Raising a lower bound a few operators at a time: 4 electrons in 5 orbitals of the singlet C#C[C]F with its C2–C3 bond stretched to 3.55 Å

The singlet C₃HF (SMILES C#C[C]F, with its heavy atoms numbered from the left), with its C2–C3 bond stretched from 1.37 to 3.55 Å. Bond lengths in Å: C1–C2 1.22. We keep 4 electrons in 5 atom-centred combinations of RHF/cc-pVDZ orbitals, and freeze the other 24. They are 1 = sp(C2→C3), 2 = p(C3→C2), 3 = pz(C1), 4 = pz(C2), 5 = pz(C3).

Let a_p and b_p remove an up and a down electron from orbital p, and E_pq = a_p†a_q + b_p†b_q. Then H = Σ h_pq E_pq + ½ Σ (pq|rs) (E_pq E_rs − δ_qr E_ps) is defined by these rounded integrals, with h_pq = h_qp and (pq|rs) = (qp|rs) = (rs|pq). Any others are set to zero. That can drop small repulsion integrals. With that and the rounding, this H is only a model of the active space. Energies are in millihartree.
h11 = −1615, h22 = −817, h33 = −1120, h44 = −1434, h55 = −755, h12 = −29, h34 = −155, h35 = 1, h45 = −2
(11|11) = 616, (11|22) = 189, (11|33) = 281, (11|44) = 534, (11|55) = 170, (22|22) = 559, (22|33) = 121, (22|44) = 161, (22|55) = 520, (33|33) = 611, (33|44) = 352, (33|55) = 109, (44|44) = 621, (44|55) = 144, (55|55) = 594
(12|12) = 3, (13|13) = 4, (14|14) = 73, (25|25) = 28, (34|34) = 7
(11|12) = −2, (11|34) = −20, (22|12) = −15, (22|34) = −2, (33|12) = −2, (33|34) = −11, (44|12) = −2, (44|34) = −11, (55|12) = −15, (55|45) = −2
(13|14) = −10, (14|24) = 3

E₀ is the lowest energy of this finite-basis H for N↑ = 2 up and N↓ = 2 down electrons. Write u_p = a_p†a_p and d_p = b_p†b_p for the occupations. ⟨H⟩ is linear in the moments, the expectation values of normal-ordered products, which make up the reduced density matrices (RDMs). As H is real, we can take the state to be real, so that a product and its adjoint have the same moment. We also average every state over exchanging up and down, so that ⟨d1⟩ = ⟨u1⟩ and so on. Minimizing ⟨H⟩ over all values of the moments that meet a chosen set of necessary conditions is a semidefinite program, and gives a lower bound (the variational 2-RDM method, or bootstrap).

The N-representability conditions that we impose are:
- Sum rules: ⟨(N↑ − 2)X⟩ = ⟨(N↓ − 2)X⟩ = 0, where X is 1, a_p†a_q or b_p†b_q.
- Box bounds: a product of occupations has a moment between 0 and 1, and any other moment is within ±0.5.
- ⟨A†A⟩ ≥ 0 for each single operator A that is a product of one or two creators or annihilators.
- The square O†O has ⟨O†O⟩ ≥ 0 for every real combination O of the operators in a chosen basis, so that their moment matrix ⟨A†B⟩ is positive semidefinite. It has a block for each way of changing N↑ and N↓, up to exchanging them: a†a (with b†b and 1), a†b, aa, ba, a†a†, a†b†, a and a†. Complete blocks give the P (pair), Q (hole pair) and G (particle–hole) conditions.

This H is small enough to diagonalize, so we do that first. To make a trial state, we take the main kets of the exact lowest state, and optimize and round their amplitudes. This trial state, which we don't normalize, gives an upper bound. In its kets, pq creates the singlet pair a_p†b_q† + a_q†b_p†, and pp creates a_p†b_p†.
ψ = 20|12 34⟩ + 14|12 44⟩ + 11|12 33⟩ + 10|11 34⟩ + 9|11 33⟩ + 6|11 44⟩ + 4|14 23⟩ + 2|22 34⟩ + 2|22 44⟩
Its energy is U ≈ −3668.691. The orbitals hold 1.13, 0.87, 0.95, 1.05 and 0.00 electrons. By the gap we mean U minus the lower bound, and by a gain or loss a rise or fall of the lower bound. We also solve with complete blocks beforehand, and use that bound and E₀ to judge our progress and decide when to stop.

We start from 76 operators, and add 2 by a quick search that, after each solve, takes the candidate with the highest estimated gain per operator. That gives this basis:
Complete blocks: a†a, a†b
Block ba: b2a2, b5a5
The bound is then −3701.9.

At each step we look for single operators or small groups that would rule out the current minimizer, and shortlist them, mainly by cheap estimates that use ψ. We try each candidate by solving again, and keep the one that raises the bound most per operator. Those that we show or work through are picked afterwards: the winner, and a sample that favours large gains and violations. Choices are made before rounding, and ties or very near ties are broken arbitrarily. Gains, losses and computed bounds follow from the rounded gaps, so a very small gain or loss shows as zero. Moments, matrix entries, weights and other diagnostics are each rounded from unrounded values, so they can disagree in the last digits, or show as zero when small. Numbers are computed in floating point unless they are called proved. Proved bounds are rounded outwards, and the windows between them come from the printed numbers. By the minimizer we mean the optimal moments, taken near their analytic centre if they aren't unique.

If a square averages to −v at the minimizer, forcing it up to zero should raise the bound by about kv²/2, where k is its stiffness. A new operator often gains more than that, since it allows other squares too. One extra solve gives the stiffness of every square: 1/k = gᵀ(∇²Φ)⁻¹g, where g is the gradient of that average with respect to the independent moments, and Φ = −μ Σ log det is the interior-point solver's barrier, summed over the blocks and scalar inequalities, at the central path's point with μ = gap/200.

Step 1. The gap is 33.2. We try 17 candidates, and show 3.
(a) The minimizer has ⟨a2†b5†b2a5⟩ = −0.15 (0.00 in ψ; coefficient 56 in ⟨H⟩, counting every term with this moment) and ⟨u2d5⟩ = 0. For O = b5a2 + b2a5,
⟨O†O⟩ = 2⟨u2d5⟩ + 2⟨a2†b5†b2a5⟩ = 0.00 − 0.30 = −0.30, against 0 in ψ.
Adding b5a2 and b2a5 would give the enlarged matrix the lowest eigenvalue −0.15, whose eigenvector's square has stiffness 1400, which suggests a gain of 16. They gain 4.6, though neither helps alone.
(b) The minimizer has ⟨u5a1†a2⟩ = 0.061 (0.00 in ψ; coefficient −60 in ⟨H⟩), ⟨u1u5⟩ = 0.10 and ⟨u2u5⟩ = 0. For O = a5a2 − 0.5 a5a1,
⟨O†O⟩ = ⟨u2u5⟩ + 0.25⟨u1u5⟩ − ⟨u5a1†a2⟩ = 0.000 + 0.025 − 0.061 = −0.036, against 0 in ψ.
Adding a5a1 and a5a2 would give eigenvalue −0.029 and stiffness 2600, so we expect 1.1. They gain 3.2.
(c) The minimizer has ⟨u1⟩ = 0.748 (0.57 in ψ), ⟨a1†b1†b4a4⟩ = −0.14 (0.00 in ψ; coefficient 146 in ⟨H⟩), ⟨u4⟩ = 0.38, ⟨u1d1⟩ = 0.497 and ⟨u4d4⟩ = 0.06. For O = a1†b1† + 0.4 a4†b4†,
⟨O†O⟩ = [1 − 2⟨u1⟩ + ⟨u1d1⟩] + 0.16[1 − 2⟨u4⟩ + ⟨u4d4⟩] + 0.8⟨a1†b1†b4a4⟩ = 0.001 + 0.048 − 0.112 = −0.063, against 0.028 in ψ.
Adding a1†b1† and a4†b4† would give eigenvalue −0.057 and stiffness 1100, so we expect 1.8. They gain 4.8.
We keep a1†b1† and a4†b4†.

The dual solution is a certificate: it writes ⟨H⟩ as the bound plus nonnegative terms, such as weighted squares. A term's slack is its value in ψ, so the slacks add up to the gap and show where the bound, or ψ, falls short. In a tight certificate, an operator's square can therefore have a large weight only if the operator nearly annihilates ψ. A certificate's split into squares isn't unique, so squares that we quote in different places can come from different splits.

Step 2. The gap is 28.36. We try 23 candidates, and show 7.
Slack in each block or other part of the certificate, leaving out any that rounds to zero: box bounds 0.8, single operators 0.8, a†a 18.3, a†b 5.4, ba 0.3, a†b† 2.8.
Terms with most slack, taking at most one from each block: the square of u4 + d4 + 0.76 u3 − 2.25 + … with weight 299 has 9; the square of a4†b4 − 0.64 a4†b3 + 0.61 a3†b4 − 0.56 a1†b1 + … with weight 44 has 2.8.
The off-diagonal moments that lower the minimizer's energy most, relative to ψ, are ⟨a1†b1†b4a4⟩ = −0.06 (0.00 in ψ; coefficient 146 in ⟨H⟩), ⟨a2†b5†b2a5⟩ = −0.14 (0.00 in ψ; coefficient 56 in ⟨H⟩) and ⟨a1†b4†b1a4⟩ = −0.09 (−0.06 in ψ; coefficient 146 in ⟨H⟩).
The minimizer has ⟨u5a1†a2⟩ = 0.058 (0.00 in ψ; coefficient −60 in ⟨H⟩), ⟨u1u5⟩ = 0.08 and ⟨u2u5⟩ = 0. For O = a5a2 − 0.5 a5a1,
⟨O†O⟩ = ⟨u2u5⟩ + 0.25⟨u1u5⟩ − ⟨u5a1†a2⟩ = 0.000 + 0.020 − 0.058 = −0.038, against 0 in ψ.
Adding a5a1 and a5a2 would give eigenvalue −0.032 and stiffness 2500, so we expect 1.3. They gain 3.05.
Other candidates:
add | lowest eigenvector of the enlarged matrix | eigenvalue −v | eigenvector's square in ψ | k | kv²/2 | gain
b1a2 | b2a2 − 0.1 b1a2 + … | −0.0046 | 0.0011 | 13000 | 0.14 | 0.27
b5a2, b2a5 | 0.7 b5a2 + 0.7 b2a5 | −0.14 | 0 | 1300 | 13 | 3.54
a1†b2† | a1†b1† + 0.2 a4†b4† + 0.1 a1†b2† | −0.0061 | 0.0079 | 15000 | 0.28 | 0.60
a1†b3†, a1†b4†, a4†b1† | 0.6 a1†b4† + 0.6 a4†b1† + 0.5 a1†b3† | −0.042 | 0.035 | 2300 | 2.0 | 1.50
a1†b4†, a3†b1†, a4†b1† | 0.6 a4†b1† + 0.6 a1†b4† + 0.5 a3†b1† | −0.042 | 0.035 | 2300 | 2.0 | 1.50
a2†b1† | a1†b1† + 0.2 a4†b4† + 0.1 a2†b1† | −0.0061 | 0.0079 | 15000 | 0.28 | 0.60
We keep b5a2 and b2a5. Since b5a2 takes an electron from the nearly empty pz(C3), it nearly annihilates ψ, and its square averages to about 0 there. The new certificate has b5a2 in the square of b5a2 + 0.27 b2a5, with weight 104, and its cross terms with b5a2 supply all of the coefficient 56 of ⟨a2†b5†b2a5⟩ in ⟨H⟩.

Step 3. The gap is 24.82. We try 32 candidates, and show 7.
The minimizer has ⟨d4a3†a4⟩ = 0.16 (0.25 in ψ; coefficient −44 in ⟨H⟩) and ⟨d3a3†a4⟩ = 0.16 (0.21 in ψ; coefficient −44 in ⟨H⟩). For A = a3†b3†, B = a4†b4†, C = a3†b4† and D = a4†b3†,
⟨A†A⟩ = 1 − 2⟨u3⟩ + ⟨u3d3⟩ = 0.175
⟨A†B⟩ = ⟨a3†b3†b4a4⟩ = 0.090, ⟨B†B⟩ = 1 − 2⟨u4⟩ + ⟨u4d4⟩ = 0.25
⟨A†C⟩ = −⟨a3†a4⟩ + ⟨d3a3†a4⟩ = −0.234, ⟨B†C⟩ = −⟨a3†a4⟩ + ⟨d4a3†a4⟩ = −0.240, ⟨C†C⟩ = 1 − ⟨u3⟩ − ⟨u4⟩ + ⟨u3d4⟩ = 0.38
⟨A†D⟩ = −⟨a3†a4⟩ + ⟨d3a3†a4⟩ = −0.234, ⟨B†D⟩ = −⟨a3†a4⟩ + ⟨d4a3†a4⟩ = −0.240, ⟨C†D⟩ = ⟨a3†b4†b3a4⟩ = 0.267, ⟨D†D⟩ = 1 − ⟨u3⟩ − ⟨u4⟩ + ⟨u3d4⟩ = 0.38
So O = A + 0.7B + 0.6C + 0.6D has ⟨O†O⟩ = −0.075, against 0.0001 in ψ.
Adding a3†b3†, a3†b4† and a4†b3† would give eigenvalue −0.038 and stiffness 1600, so we expect 1.2. They gain 2.09, and separately they gain 0.39, 0.06 and 0.06.
Other candidates:
add | eigenvector | −v | in ψ | k | kv²/2 | gain
a5a1, a5a2 | 0.8 a5a2 − 0.6 a5a1 | −0.015 | 0 | 2000 | 0.23 | 0.51
b2a1 | b2a2 − 0.2 b2a1 | −0.019 | 0.0065 | 4000 | 0.72 | 1.43
b1a2 | b2a2 − 0.2 b1a2 | −0.019 | 0.0065 | 4000 | 0.72 | 1.43
b4a5 | 0.9 b5a5 − 0.4 b4a5 + 0.05 b2a2 | −0.0029 | 0.00001 | 2600 | 0.01 | 0.03
a1†b2† | a1†b1† + 0.2 a1†b2† + 0.2 a4†b4† | −0.016 | 0.013 | 6500 | 0.83 | 1.66
a2†b1† | a1†b1† + 0.2 a2†b1† + 0.2 a4†b4† | −0.016 | 0.013 | 6500 | 0.83 | 1.66
We keep a1†b2†, which puts a pair into sp(C2→C3) and p(C3→C2). To see why a1†b1† and a1†b2† go together, note that a1†b1†|22 34⟩ = −a1†b2†|12 34⟩. These kets have amplitudes 2 and 20 in ψ, so they cancel in a1†b1† + 0.1 a1†b2†. Its square averages to 0.00075 in ψ, against 0.0052 for a1†b1† alone. The new certificate has a1†b2† in the square of a1†b1† + 0.2 a4†b4† + 0.09 a1†b2†, with weight 243, and its cross terms with a1†b2† supply −43 of the coefficient −116 of ⟨a1†a2⟩ in ⟨H⟩.

Step 4. The gap is 23.16. We try 30 candidates, and show 8.
The minimizer has ⟨u1⟩ = 0.687 (0.57 in ψ), ⟨u3⟩ = 0.459, ⟨u4⟩ = 0.431, ⟨u1d3⟩ = 0.345, ⟨u1d4⟩ = 0.248, ⟨a3†a4⟩ = 0.398, ⟨d1a3†a4⟩ = 0.277, ⟨a1†b3†b1a4⟩ = −0.054 and ⟨a1†b4†b1a4⟩ = −0.091. For O = a1†b4† + 0.8 a4†b1† + 0.7 a1†b3†,
⟨O†O⟩ = 1.64[1 − ⟨u1⟩ − ⟨u4⟩ + ⟨u1d4⟩] + 0.49[1 − ⟨u1⟩ − ⟨u3⟩ + ⟨u1d3⟩] + 1.6⟨a1†b4†b1a4⟩ + 1.4[⟨d1a3†a4⟩ − ⟨a3†a4⟩] + 1.12⟨a1†b3†b1a4⟩ = 0.213 + 0.098 − 0.146 − 0.169 − 0.060 = −0.064, against 0.059 in ψ.
Adding a1†b3†, a1†b4† and a4†b1† would give eigenvalue −0.030 and stiffness 2300, so we expect 1.0. They gain 0.92, though none of them helps alone.
Other candidates:
add | eigenvector | −v | in ψ | k | kv²/2 | gain
a5a1, a5a2 | 0.8 a5a2 − 0.6 a5a1 | −0.031 | 0 | 2100 | 1.0 | 1.62
b2a1 | b2a2 − 0.1 b2a1 + … | −0.0056 | 0.0010 | 12000 | 0.19 | 0.40
b3a3, b3a4 | 0.7 b2a2 + 0.6 b3a3 − 0.4 b3a4 + 0.2 b5a5 | −0.051 | 0.0043 | 290 | 0.38 | 0.84
b4a3 | b2a2 + 0.2 b5a5 − 0.1 b4a3 | −0.0041 | 0.010 | 7100 | 0.06 | 0.10
b4a4 | 0.9 b2a2 + 0.3 b5a5 + 0.2 b4a4 | −0.0066 | 0.015 | 2100 | 0.05 | 0.08
b5a4 | 0.9 b5a5 − 0.3 b5a4 − 0.2 b2a2 | −0.0028 | 0.00015 | 4300 | 0.02 | 0.05
a2†b2† | 0.9 a1†b1† + 0.3 a1†b2† + 0.3 a2†b2† + 0.2 a4†b4† | −0.011 | 0.0084 | 3100 | 0.19 | 0.44
We keep a5a1 and a5a2. Since a5a1 takes an electron from the nearly empty pz(C3), it nearly annihilates ψ, and its square averages to about 0 there. The new certificate has a5a1 in the square of a5a2 − 0.14 a5a1, with weight 431.

Step 5. The gap is 21.54. We try 31 candidates, and show 8.
(a) The minimizer has ⟨d2a1†a2⟩ = 0.087 (0.04 in ψ; coefficient −60 in ⟨H⟩), ⟨u1d2⟩ = 0.40 and ⟨u2d2⟩ = 0. For O = b2a2 − 0.2 b2a1,
⟨O†O⟩ = ⟨u2d2⟩ + 0.04⟨u1d2⟩ − 0.4⟨d2a1†a2⟩ = 0.0000 + 0.0160 − 0.0348 = −0.0188, against 0.0047 in ψ.
Adding b2a1 would give eigenvalue −0.018 and stiffness 7200, so we expect 1.2. It gains 2.32.
(b) The minimizer has ⟨u1⟩ = 0.675 (0.57 in ψ), ⟨a1†b3†b1a4⟩ = −0.058 (0.01 in ψ; coefficient −40 in ⟨H⟩), ⟨u3⟩ = 0.46, ⟨u4⟩ = 0.436, ⟨u1d3⟩ = 0.34, ⟨u1d4⟩ = 0.247, ⟨a3†a4⟩ = 0.398, ⟨d1a3†a4⟩ = 0.274 and ⟨a1†b4†b1a4⟩ = −0.095. For O = a1†b4† + 0.8 a4†b1† + 0.7 a1†b3†,
⟨O†O⟩ = 1.64[1 − ⟨u1⟩ − ⟨u4⟩ + ⟨u1d4⟩] + 0.49[1 − ⟨u1⟩ − ⟨u3⟩ + ⟨u1d3⟩] + 1.6⟨a1†b4†b1a4⟩ + 1.4[⟨d1a3†a4⟩ − ⟨a3†a4⟩] + 1.12⟨a1†b3†b1a4⟩ = 0.223 + 0.100 − 0.152 − 0.174 − 0.065 = −0.068, against 0.059 in ψ.
Adding a1†b3†, a1†b4† and a4†b1† would give eigenvalue −0.033 and stiffness 2100, so we expect 1.1. They gain 1.05, though none of them helps alone.
(c) The minimizer has ⟨u3d3⟩ = 0.089 (0.14 in ψ), ⟨a2†b2†b3a3⟩ = −0.018 (0.000 in ψ; coefficient 0 in ⟨H⟩), ⟨u3d4⟩ = 0.27 (0.33 in ψ), ⟨d3a3†a4⟩ = 0.168 and ⟨a2†b2†b4a3⟩ = 0.014. For O = b3a3 + 0.9 b2a2 − 0.6 b3a4,
⟨O†O⟩ = ⟨u3d3⟩ + 0.81⟨u2d2⟩ + 0.36⟨u3d4⟩ + 1.8⟨a2†b2†b3a3⟩ − 1.2⟨d3a3†a4⟩ − 1.08⟨a2†b2†b4a3⟩ = 0.089 + 0.000 + 0.097 − 0.032 − 0.202 − 0.015 = −0.063, against 0.010 in ψ.
Adding b3a3 and b3a4 would give eigenvalue −0.028 and stiffness 410, so we expect 0.16. They gain 1.04, and separately they gain 0.09 and 0.05.
Gains from other candidates: b1a2 → 2.32; a1†b4†, a3†b1† and a4†b1† → 1.05; a3†b3† → 0.35; a3†b3†, a3†b4† and a4†b3† → 1.19; a4†b3† → 0.19.
We keep b2a1, which takes a pair from sp(C2→C3) and p(C3→C2). Note that b2a2|22 34⟩ = b2a1|12 34⟩. These kets have amplitudes 2 and 20 in ψ, so they cancel in b2a2 − 0.1 b2a1. Its square averages to 0.00075 in ψ, against 0.0052 for b2a2 alone. The new certificate has b2a1 in the square of b2a2 − 0.11 b2a1 + …, with weight 245, and its cross terms with b2a1 supply −52 of the coefficient −60 of ⟨d2a1†a2⟩ in ⟨H⟩.

Step 6. The gap is 19.22. We try 31 candidates, and show 11.
Terms with most slack: the square of a1†a4 + b1†b4 − 0.38 a1†a3 − 0.38 b1†b3 + … with weight 55 has 3.9; the square of a1†b1† + 0.22 a4†b4† + 0.08 a1†b2† with weight 223 has 1.8.
(a) The minimizer has ⟨a2†b2†b4a3⟩ = 0.031 (0.000 in ψ; coefficient 0 in ⟨H⟩), ⟨u1d2⟩ = 0.37, ⟨u2d2⟩ = 0.0042, ⟨u3d4⟩ = 0.26, ⟨d2a1†a2⟩ = 0.040 and ⟨a1†b2†b4a3⟩ = 0.04. For O = b2a2 − 0.1 b2a1 − 0.1 b4a3,
⟨O†O⟩ = ⟨u2d2⟩ + 0.01⟨u1d2⟩ + 0.01⟨u3d4⟩ − 0.2⟨d2a1†a2⟩ − 0.2⟨a2†b2†b4a3⟩ + 0.02⟨a1†b2†b4a3⟩ = 0.0042 + 0.0037 + 0.0026 − 0.0080 − 0.0062 + 0.0008 = −0.0029, against 0.0040 in ψ.
Adding b4a3 would give eigenvalue −0.0031 and stiffness 10000, so we expect 0.05. It gains 0.12.
(b) The minimizer has ⟨u5a3†a4⟩ = −0.023 (0.000 in ψ; coefficient 0 in ⟨H⟩), ⟨u3u5⟩ = 0 and ⟨u4u5⟩ = 0.000. For O = a5a3 + a5a4,
⟨O†O⟩ = ⟨u3u5⟩ + ⟨u4u5⟩ + 2⟨u5a3†a4⟩ = 0.000 + 0.000 − 0.046 = −0.046, against 0 in ψ.
Adding a5a3 and a5a4 would give eigenvalue −0.023 and stiffness 890, so we expect 0.24. They gain 0.57, though neither helps alone.
(c) The minimizer has ⟨a2†b2†b3a3⟩ = −0.031 (0.000 in ψ; coefficient 0 in ⟨H⟩), ⟨u3d3⟩ = 0.09 (0.14 in ψ) and ⟨d3a3†a4⟩ = 0.16. For O = b2a2 + b3a3 − 0.6 b3a4,
⟨O†O⟩ = ⟨u2d2⟩ + ⟨u3d3⟩ + 0.36⟨u3d4⟩ + 2⟨a2†b2†b3a3⟩ − 1.2⟨a2†b2†b4a3⟩ − 1.2⟨d3a3†a4⟩ = 0.004 + 0.090 + 0.094 − 0.062 − 0.037 − 0.192 = −0.103, against 0.011 in ψ.
Adding b3a3 and b3a4 would give eigenvalue −0.049 and stiffness 330, so we expect 0.40. They gain 2.39, and separately they gain 0.13 and 0.12.
Gains from other candidates: b1a1 → 0.19; b5a1 → 1.55; b3a3 → 0.13; b3a4 → 0.12; b1a5 → 1.55; a1†b3†, a1†b4† and a4†b1† → 0.78; a1†b4†, a3†b1† and a4†b1† → 0.78; a3†b3†, a3†b4† and a4†b3† → 1.80.
We keep b5a1, which takes a pair from sp(C2→C3) and pz(C3). The new certificate has b5a1 in the square of b5a2 − 0.1 b5a1 + …, with weight 497.

Step 7. The gap is 17.67. We try 31 candidates, and show 7.
(a) The minimizer has ⟨u3d3⟩ = 0.089 (0.14 in ψ), ⟨u3d4⟩ = 0.27 (0.33 in ψ), ⟨a1†b1†b3a3⟩ = −0.05 (0.00 in ψ; coefficient 8 in ⟨H⟩), ⟨u1d1⟩ = 0.36, ⟨d3a3†a4⟩ = 0.165 and ⟨a1†b1†b4a3⟩ = 0.07. For O = b3a3 − 0.6 b3a4 + 0.2 b1a1,
⟨O†O⟩ = ⟨u3d3⟩ + 0.36⟨u3d4⟩ + 0.04⟨u1d1⟩ − 1.2⟨d3a3†a4⟩ + 0.4⟨a1†b1†b3a3⟩ − 0.24⟨a1†b1†b4a3⟩ = 0.089 + 0.097 + 0.014 − 0.198 − 0.020 − 0.017 = −0.035, against 0.011 in ψ.
Adding b1a1, b3a3 and b3a4 would give eigenvalue −0.042 and stiffness 500, so we expect 0.44. They gain 3.70, and separately they gain 0.68, 0.04 and 0.06.
(b) The minimizer has ⟨d4a3†a4⟩ = 0.16 (0.25 in ψ; coefficient −44 in ⟨H⟩) and ⟨d3a3†a4⟩ = 0.16 (0.21 in ψ; coefficient −44 in ⟨H⟩). For A = a3†b3†, B = a4†b4†, C = a3†b4† and D = a4†b3†,
⟨A†A⟩ = 1 − 2⟨u3⟩ + ⟨u3d3⟩ = 0.176
⟨A†B⟩ = ⟨a3†b3†b4a4⟩ = 0.093, ⟨B†B⟩ = 1 − 2⟨u4⟩ + ⟨u4d4⟩ = 0.242
⟨A†C⟩ = −⟨a3†a4⟩ + ⟨d3a3†a4⟩ = −0.232, ⟨B†C⟩ = −⟨a3†a4⟩ + ⟨d4a3†a4⟩ = −0.236, ⟨C†C⟩ = 1 − ⟨u3⟩ − ⟨u4⟩ + ⟨u3d4⟩ = 0.38
⟨A†D⟩ = −⟨a3†a4⟩ + ⟨d3a3†a4⟩ = −0.232, ⟨B†D⟩ = −⟨a3†a4⟩ + ⟨d4a3†a4⟩ = −0.236, ⟨C†D⟩ = ⟨a3†b4†b3a4⟩ = 0.274, ⟨D†D⟩ = 1 − ⟨u3⟩ − ⟨u4⟩ + ⟨u3d4⟩ = 0.38
So O = A + 0.7B + 0.6C + 0.6D has ⟨O†O⟩ = −0.058, against 0.0001 in ψ.
Adding a3†b3†, a3†b4† and a4†b3† would give eigenvalue −0.029 and stiffness 2400, so we expect 1.0. They gain 1.49, and separately they gain 0.34, 0.23 and 0.23.
Gains from other candidates: b1a1 → 0.68; b4a3 and b3a4 → 0.55; a1†b3†, a1†b4† and a4†b1† → 0.77; a2†b2† → 0.27; a4†b3† → 0.23.
We keep b1a1, b3a3 and b3a4. The operator b3a4 − 1.1 b3a3 takes an electron from the antibonding combination of pz(C2) and pz(C1), φ4 − 1.1φ3 (where φ_p is orbital p), which holds only 0.04 up electrons. So its square averages to only 0.035 in ψ, against 0.33 for b3a4 alone. The new certificate has b3a4 in the square of b3a3 − 0.64 b3a4 + 0.09 b1a1 + …, with weight 198, and its cross terms with b3a4 supply −23 of the coefficient −40 of ⟨a1†b1†b4a3⟩ in ⟨H⟩.

Step 8. The gap is 13.97. We try 29 candidates, and show 10.
Slack by part: box bounds 0.4, single operators 0.4, a†a 7.9, a†b 2.5, ba 2.0, a†b† 0.8.
Terms with most slack: the square of a1†a4 + b1†b4 − 0.47 a1†a3 − 0.47 b1†b3 + … with weight 52 has 2.3; the square of b3a3 − 0.64 b3a4 − 0.45 b2a2 + 0.1 b2a1 + … with weight 175 has 1.6.
(a) The minimizer has ⟨u1⟩ = 0.675 (0.57 in ψ), ⟨u2⟩ = 0.436, ⟨u1d2⟩ = 0.401 and ⟨a1†b2†b1a2⟩ = 0.307. For O = a1†b2† − a2†b1†,
⟨O†O⟩ = 2[1 − ⟨u1⟩ − ⟨u2⟩ + ⟨u1d2⟩] − 2⟨a1†b2†b1a2⟩ = 0.580 − 0.614 = −0.034, against 0.014 in ψ.
Adding a2†b1† would give eigenvalue −0.017 and stiffness 260, so we expect 0.04. It gains 0.05.
(b) The minimizer has ⟨u3d4⟩ = 0.256 (0.33 in ψ), ⟨a3†b3†b4a4⟩ = 0.0944 (0.16 in ψ; coefficient 14 in ⟨H⟩), ⟨u4d4⟩ = 0.111 (0.19 in ψ), ⟨u1d1⟩ = 0.36, ⟨u3d3⟩ = 0.102, ⟨d3a3†a4⟩ = 0.1585, ⟨d4a3†a4⟩ = 0.1588, ⟨a1†b1†b3a3⟩ = 0.002, ⟨a1†b1†b4a3⟩ = 0.061 and ⟨a1†b1†b4a4⟩ = −0.037. For O = b3a4 − 0.8 b4a4 − 0.7 b3a3 − 0.2 b1a1,
⟨O†O⟩ = ⟨u3d4⟩ + 0.64⟨u4d4⟩ + 0.49⟨u3d3⟩ + 0.04⟨u1d1⟩ − 1.6⟨d4a3†a4⟩ − 1.4⟨d3a3†a4⟩ − 0.4⟨a1†b1†b4a3⟩ + 1.12⟨a3†b3†b4a4⟩ + 0.32⟨a1†b1†b4a4⟩ + 0.28⟨a1†b1†b3a3⟩ = 0.3914 (diagonal) − 0.4059 (cross terms) = −0.0145, against 0.010 in ψ.
Adding b4a4 would give eigenvalue −0.0073 and stiffness 14000, so we expect 0.37. It gains 1.04.
Gains from other candidates: a2a1 and a4a3 → 0.12; b1a2 → 0.50; b4a3 → 0.42; b5a3 → 0.00; b3a5 → 0.00; b4a5 → 0.00; a1†a2† and a3†a4† → 0.07; a3†b3†, a3†b4† and a4†b3† → 3.13.
We keep a3†b3†, a3†b4† and a4†b3†. The operator a3†b4† + 1.1 a4†b4† puts an electron into the bonding combination of pz(C1) and pz(C2), φ3 + 1.1φ4, which already holds 0.96 up electrons. So its square averages to only 0.035 in ψ, against 0.33 for a3†b4† alone. The new certificate has a3†b4† in the square of a3†b3† + 0.49 a3†b4† + 0.49 a4†b3† + 0.37 a4†b4† + …, with weight 87, and its cross terms with a3†b4† supply −116 of the coefficient −620 of ⟨a3†a4⟩ in ⟨H⟩.

Step 9. The gap is 10.84. We try 28 candidates, and show 9.
(a) The minimizer has ⟨u1⟩ = 0.620 (0.57 in ψ), ⟨a1†b4†b1a4⟩ = −0.087 (−0.055 in ψ; coefficient 146 in ⟨H⟩), ⟨u3⟩ = 0.471, ⟨u4⟩ = 0.478, ⟨u1d3⟩ = 0.333, ⟨u1d4⟩ = 0.249, ⟨a3†a4⟩ = 0.429, ⟨d1a3†a4⟩ = 0.264 and ⟨a1†b3†b1a4⟩ = −0.022. For O = a4†b1† + 0.7 a3†b1† + 0.6 a1†b4†,
⟨O†O⟩ = 1.36[1 − ⟨u1⟩ − ⟨u4⟩ + ⟨u1d4⟩] + 0.49[1 − ⟨u1⟩ − ⟨u3⟩ + ⟨u1d3⟩] + 1.4[⟨d1a3†a4⟩ − ⟨a3†a4⟩] + 1.2⟨a1†b4†b1a4⟩ + 0.84⟨a1†b3†b1a4⟩ = 0.205 + 0.119 − 0.231 − 0.104 − 0.018 = −0.029, against 0.032 in ψ.
Adding a1†b4†, a3†b1† and a4†b1† would give eigenvalue −0.016 and stiffness 2000, so we expect 0.26. They gain 0.26, though none of them helps alone.
(b) The minimizer has ⟨u3d4⟩ = 0.300 (0.329 in ψ) and ⟨a3†b4†b3a4⟩ = 0.307. For O = b4a3 − b3a4,
⟨O†O⟩ = 2⟨u3d4⟩ − 2⟨a3†b4†b3a4⟩ = 0.6000 − 0.6140 = −0.0140, against 0.014 in ψ.
Adding b4a3 would give eigenvalue −0.0077 and stiffness 11000, so we expect 0.33. It gains 0.36.
(c) The minimizer has ⟨u1⟩ = 0.62 (0.57 in ψ). For A = a1†a2† and B = a3†a4†,
⟨A†A⟩ = 1 − ⟨u1⟩ − ⟨u2⟩ + ⟨u1u2⟩ = 0.0002
⟨A†B⟩ = ⟨a1†a2†a4a3⟩ = 0.0071, ⟨B†B⟩ = 1 − ⟨u3⟩ − ⟨u4⟩ + ⟨u3u4⟩ = 0.05
So O = A − 0.1B has ⟨O†O⟩ = −0.00072, against 0.0070 in ψ.
Adding a1†a2† and a3†a4† would give eigenvalue −0.00079 and stiffness 2400, so we expect less than 0.01. They gain 0.00.
Gains from other candidates: b1a2 → 0.30; b5a3 → 0.00; b4a4 → 0.22; b3a5 → 0.00; a1†b3†, a1†b4† and a4†b1† → 0.26; a2†b2† → 0.19.
We keep b4a3, which takes a pair from pz(C1) and pz(C2). The operator b4a3 − 1.1 b3a3 takes an electron from the antibonding combination of pz(C2) and pz(C1), φ4 − 1.1φ3, which holds only 0.04 down electrons. So its square averages to only 0.035 in ψ, against 0.33 for b4a3 alone. The new certificate has b4a3 in the square of b4a3 − 0.85 b3a3 − 0.45 b3a4 − 0.06 b1a1 + …, with weight 92, and its cross terms with b4a3 supply −12 of the coefficient −40 of ⟨a1†b1†b4a3⟩ in ⟨H⟩.

Step 10. The gap is 10.48. We try 25 candidates, and show 8.
(a) The minimizer has ⟨d2a1†a2⟩ = 0.0585 (0.043 in ψ; coefficient −60 in ⟨H⟩), ⟨u1d1⟩ = 0.23, ⟨u1d2⟩ = 0.410, ⟨u2d2⟩ = 0.0085, ⟨d1a1†a2⟩ = 0.249, ⟨a1†b2†b1a2⟩ = 0.342 and ⟨a1†b1†b2a2⟩ = 0.0316. For O = b2a2 + 0.1 b1a1 − 0.1 b2a1 − 0.1 b1a2,
⟨O†O⟩ = ⟨u2d2⟩ + 0.01⟨u1d1⟩ + 0.02⟨u1d2⟩ + 0.2⟨a1†b1†b2a2⟩ − 0.4⟨d2a1†a2⟩ − 0.04⟨d1a1†a2⟩ + 0.02⟨a1†b2†b1a2⟩ = 0.01900 (diagonal) − 0.02020 (cross terms) = −0.00120, against 0.0011 in ψ.
Adding b1a2 would give eigenvalue −0.0013 and stiffness 160000, so we expect 0.14. It gains 0.29.
(b) The minimizer has ⟨u1⟩ = 0.61 (0.57 in ψ). For A = a1†a2† and B = a3†a4†,
⟨A†A⟩ = 1 − ⟨u1⟩ − ⟨u2⟩ + ⟨u1u2⟩ = 0.00030
⟨A†B⟩ = ⟨a1†a2†a4a3⟩ = 0.0062, ⟨B†B⟩ = 1 − ⟨u3⟩ − ⟨u4⟩ + ⟨u3u4⟩ = 0.044
So O = A − 0.1B has ⟨O†O⟩ = −0.00050, against 0.0070 in ψ.
Adding a1†a2† and a3†a4† would give eigenvalue −0.00058 and stiffness 2500, so we expect less than 0.01. They gain 0.01.
(c) The minimizer has ⟨u4d4⟩ = 0.1519 (0.19 in ψ), ⟨u3d4⟩ = 0.3067 (0.329 in ψ) and ⟨d4a3†a4⟩ = 0.2169. For O = b4a4 − 0.7 b4a3,
⟨O†O⟩ = ⟨u4d4⟩ + 0.49⟨u3d4⟩ − 1.4⟨d4a3†a4⟩ = 0.15190 + 0.15028 − 0.30366 = −0.00148, against 0.0040 in ψ.
Adding b4a4 would give eigenvalue −0.0068 and stiffness 5900, so we expect 0.14. It gains 0.22.
Gains from other candidates: a2a1 and a4a3 → 0.09; b5a4 → 0.02; b4a5 → 0.02; a1†b4†, a3†b1† and a4†b1† → 0.16; a2†b2† → 0.22.
We keep b1a2, which takes a pair from sp(C2→C3) and p(C3→C2). Note that b2a2|22 34⟩ = b1a2|12 34⟩. These kets have amplitudes 2 and 20 in ψ, so they cancel in b2a2 − 0.1 b1a2. Its square averages to 0.00075 in ψ, against 0.0052 for b2a2 alone. The new certificate has b1a2 in the square of b2a2 + 0.12 b3a4 − 0.09 b1a2 − 0.09 b2a1 + …, with weight 318, and its cross terms with b1a2 supply all of the coefficient −60 of ⟨d2a1†a2⟩ in ⟨H⟩.

Step 11. The gap is 10.19. We try 24 candidates, and show 9.
Terms with most slack: the square of a1†a4 + b1†b4 + 0.45 a4†a1 + 0.45 b4†b1 + … with weight 54 has 1.9; the square of b3a3 − 0.41 b2a2 − 0.32 b4a3 − 0.32 b3a4 + … with weight 209 has 1.7.
Off the diagonal, the energy is lowered most by ⟨a1†b1†b4a4⟩ = −0.023 (0.000 in ψ; coefficient 146 in ⟨H⟩), ⟨a1†b4†b1a4⟩ = −0.074 (−0.055 in ψ; coefficient 146 in ⟨H⟩) and ⟨a1†b1†b4a3⟩ = 0.023 (0.000 in ψ; coefficient −40 in ⟨H⟩).
add | eigenvector | −v | in ψ | k | kv²/2 | gain
a2a1, a4a3 | a4a3 − 0.2 a2a1 | −0.0013 | 0.0069 | 30000 | 0.03 | 0.10
a5a3, a5a4 | 0.7 a5a4 + 0.7 a5a3 | −0.0065 | 0 | 1600 | 0.03 | 0.09
b5a3 | 0.9 b5a5 − 0.4 b5a3 − 0.2 b2a2 + 0.1 b4a3 + … | −0.0012 | 0.00018 | 1600 | <0.01 | 0.02
b4a4 | 0.8 b4a4 − 0.4 b4a3 − 0.4 b3a4 + 0.2 b3a3 + … | −0.0070 | 0.0040 | 4800 | 0.12 | 0.20
b5a4 | 0.7 b5a5 − 0.7 b5a4 + 0.09 b2a2 + 0.05 b3a3 + … | −0.0033 | 0.00002 | 1000 | 0.01 | 0.02
b3a5 | 0.9 b5a5 − 0.4 b3a5 − 0.2 b2a2 + 0.1 b3a4 + … | −0.0012 | 0.00018 | 1600 | <0.01 | 0.02
a1†a2†, a3†a4† | a1†a2† − 0.2 a3†a4† | −0.00074 | 0.0069 | 2600 | <0.01 | 0.00
a1†b3†, a1†b4†, a4†b1† | 0.8 a1†b4† + 0.5 a1†b3† + 0.4 a4†b1† | −0.0089 | 0.015 | 2500 | 0.10 | 0.11
a2†b2† | 0.9 a1†b1† − 0.4 a2†b2† − 0.1 a1†b2† + 0.1 a4†b4† + … | −0.0039 | 0.0036 | 6100 | 0.05 | 0.19
We keep b4a4, which takes a pair from pz(C2). The operator b4a4 − 1.1 b3a4 takes an electron from the antibonding combination of pz(C2) and pz(C1), φ4 − 1.1φ3, which holds only 0.04 down electrons. So its square averages to only 0.044 in ψ, against 0.19 for b4a4 alone. The new certificate has b4a4 in the square of b4a4 − 0.43 b4a3 − 0.43 b3a4 + 0.23 b3a3 + …, with weight 40.

With 18 operators added, the bound is −3678.68 and the gap is 9.99. We stop here, because little is left to gain in this way.

Gains from completing one block: aa → 0.31; ba → 0.03; a†a† → 0.01; a†b† → 0.79.
Completing every block, which gives all of P, Q and G, would leave a gap of 8.59. Adding the T1 and T2 conditions as well, ⟨O†O + OO†⟩ ≥ 0 for every cubic O, would leave 1.642.

To see which of the first 10 choices still matter, we take each out of the final basis in turn:
operators | gain when added | loss if removed now
a1†b1†, a4†b4† | 4.8 | 3.63
b5a2, b2a5 | 3.54 | 3.05
a1†b2† | 1.66 | 0.59
a5a1, a5a2 | 1.62 | 2.11
b2a1 | 2.32 | 0.27
b5a1 | 1.55 | 0.50
b1a1, b3a3, b3a4 | 3.70 | 5.72
a3†b3†, a3†b4†, a4†b3† | 3.13 | 2.34
b4a3 | 0.36 | 0.35
b1a2 | 0.29 | 0.27

Call an orbital full if it holds over 1.5 electrons in ψ, empty if under 0.5, and otherwise half-full. This is what the bound loses when a whole class of operators is taken out of the basis, leaving aside the constant and any linear operators:
takes electrons from | puts them into | operators | loss
half-full | half-full | 48 | 323
empty | half-full | 12 | 0.43
half-full | empty | 12 | 0.07
empty | empty | 3 | 0.02
empty, half-full | – | 5 | 6.90
half-full, half-full | – | 8 | 15.20
empty, empty | – | 1 | 4.90
– | half-full, half-full | 6 | 3.79

The sum-of-squares certificate for the conditions that we chose, rounded to rational numbers and verified in exact arithmetic, proves E₀ ≥ −3678.69. These are some of its main squares:
weight | operator | slack
247 | d4 + 0.89 u4 + 0.75 d1 − 2 + … | 1.1
221 | b3a3 − 0.33 b4a3 − 0.33 b3a4 + 0.09 b1a1 + … | 1.3
118 | u3 + 0.87 d3 + 0.37 b4†b3 − 0.98 + … | 0.5
82 | a3†b3† + 0.5 a4†b3† + 0.5 a3†b4† + 0.43 a4†b4† + … | 0.03
71 | b3a4 − 0.86 b4a3 − 0.2 b4a4 + 0.04 b2a1 + … | 0.9
58 | a1†a4 + 0.95 b1†b4 − 0.48 a1†a3 + 0.44 b4†b1 + … | 1.9

With the trial state, we have proved −3678.69 ≤ E₀ ≤ −3668.69, a window of 10.00. Our earlier diagonalization gave E₀ ≈ −3670.26, so the lower bound is off by 8.43 and the upper by 1.57.